The ground-state spin of Mn₈ as an 8-site fragment of the kagome lattice

Sites 1, 8 are Mn³⁺ (s = 2); sites 2…7 are Mn⁴⁺ (s = 3/2). H = Σ J Sᵢ·Sⱼ over 10 bonds (model values, cm⁻¹):
J = 40 on 2–3, 2–4, 3–5, 4–6, 5–7, 6–7
J = −10 on 1–2, 1–4, 5–8, 7–8
Without diagonalizing, which total spin from 0 to 13 has the least energy E(S)? M is the total Sᶻ.

Bounds are rounded outwards (lower ones down, upper ones up). Differences and the percentage come from the printed bounds.

Lieb–Mattis fails on the loop 1–2–4–1, with its 1 antiferromagnetic bond. A best collinear state turns 2, 5, 6 down and frustrates 1–2, 5–8, for an energy −660 + 2×60 = −540 and |M| = 4. Others tie with it at |M| = 0.

S(A) sums the spins on the sites A, and a ⊗ b → c gives the sizes of two spins and of their sum. In a coupled state Sᵢ acts as gᵢS(A) (projection theorem), with g = 1 at first. Joining A to B adds the energy K times the product S(A)·S(B), where K = Σ J gᵢgⱼ over the bonds between them:
  Align S(2,6) to 3: g = 1/2.
  Align S(3,7) to 3: g = 1/2.
  S(2,6) with S₄, 3 ⊗ 3/2 → 3/2: product (3.75 − 12 − 3.75)/2 = −6, K = 2×40×(1/2) = 40, energy −240; g scales by (12 − 6)/3.75 = 8/5 and −3/5.
  S(2,4,6) with S₅, 3/2 ⊗ 3/2 → 3: product (12 − 3.75 − 3.75)/2 = 2.25, K = 0, energy 0; g scales by 1/2 and 1/2.
  S(2,4,5,6) with S(3,7), 3 ⊗ 3 → 0: product (0 − 12 − 12)/2 = −12, K = 2×40×(2/5)×(1/2) + 2×40×(1/2)×(1/2) = 36, energy −432.
  S₁ with S₈, 2 ⊗ 2 → 0: product (0 − 6 − 6)/2 = −6, K = 0, energy 0.
So min E ≤ −240 − 432 = −672, with S = 0. A matrix-product state certifies E(4) ≤ −700.7. Any sector with a lower bound above that is out.

Split H − 160M into solvable pieces, whose minima add up to a lower bound. M′ is a piece's own M:
  −10 S₁·S₂ is least at 2 ⊗ 3/2 → 7/2: 10×(−3) = −30; likewise S₁·S₄, S₅·S₈ and S₇·S₈
  40 S₂·S₃ − 80M′ is least at 3/2 ⊗ 3/2 → 1: 40×(−2.75) − 80×1 = −190; likewise S₃·S₅, S₄·S₆ and S₆·S₇
  40 S₂·S₄ − 80M′ is least at 3/2 ⊗ 3/2 → 1: 40×(−2.75) − 80×1 = −190; likewise S₅·S₇
The pieces' fields total 0 on 1, 8; 2×80 = 160 on 2…7. The field missing on single spins costs at most 2×160×2 = 640. The sum is −4×30 − 4×190 − 2×190 − 640 = −1900, so at M = S, E(S) ≥ −1900 + 160S. That reaches −700.7 at S ≈ 7.50, and excludes S ≥ 8.

A moment bound minimizes ⟨H⟩ requiring only ⟨O†O⟩ ≥ 0 for spin polynomials O of a given degree (at degree 3, scalars and vectors on connected sites), and that S² acts as S(S+1) in the moments used. Optimality adds two facts about a sector's lowest state: ⟨[H, Sᵢ·Sⱼ×Sₖ]⟩ = 0, and ⟨[O, [H, O]]⟩ ≥ 0 for O = Σ c Sᵢ·Sⱼ. Certified bounds on E(S) (costs are for S = 4), with a dash where one wasn't run:
S | multiplets | degree 1 (10 moments, <0.1 s) ≥ | degree 2 (128, <0.1 s) ≥ | + optimality (128, 0.2 s) ≥ | + degree 3 (422, 0.2 s) ≥ | trial ≤
0 | 460 | −910.00 | −705.60 | −704.13 | −701.13 | −700.53
1 | 1280 | −910.33 | −706.02 | −704.72 | −701.33 | −700.53
2 | 1835 | −911.00 | −706.48 | −705.17 | −701.54 | −700.55
3 | 2045 | −912.00 | −706.84 | −705.48 | −701.73 | −700.59
4 | 1930 | −913.34 | −706.76 | −705.52 | −701.71 | −700.70
5 | 1590 | −914.99 | −692.70 | −691.62 | −687.75 | −686.49
6 | 1156 | −902.26 | −650.66 | – | – | –
7 | 742 | −862.28 | −580.23 | – | – | –
The spins not listed are already excluded.

Degree 1 removes none; degree 2 removes S = 5, 6 and 7; optimality removes none; degree 3 removes none. E(4) is enclosed to 1.01 cm⁻¹ (0.14% of 700.7). The bounds don't decide among S = 0 to 4. The trial energy for S = 3 is 0.11 cm⁻¹ above that for 4, and E(3) is enclosed to 1.14.

Uncertified mean ⟨Sᶻᵢ⟩ at M = S = 4 in the last relaxation (trial state in brackets): 1.96 (1.99) on {1,8}, 0.11 (0.09) on {2,4,5,7}, −0.17 (−0.17) on {3,6}. Over all sites they add up to M, apart from rounding.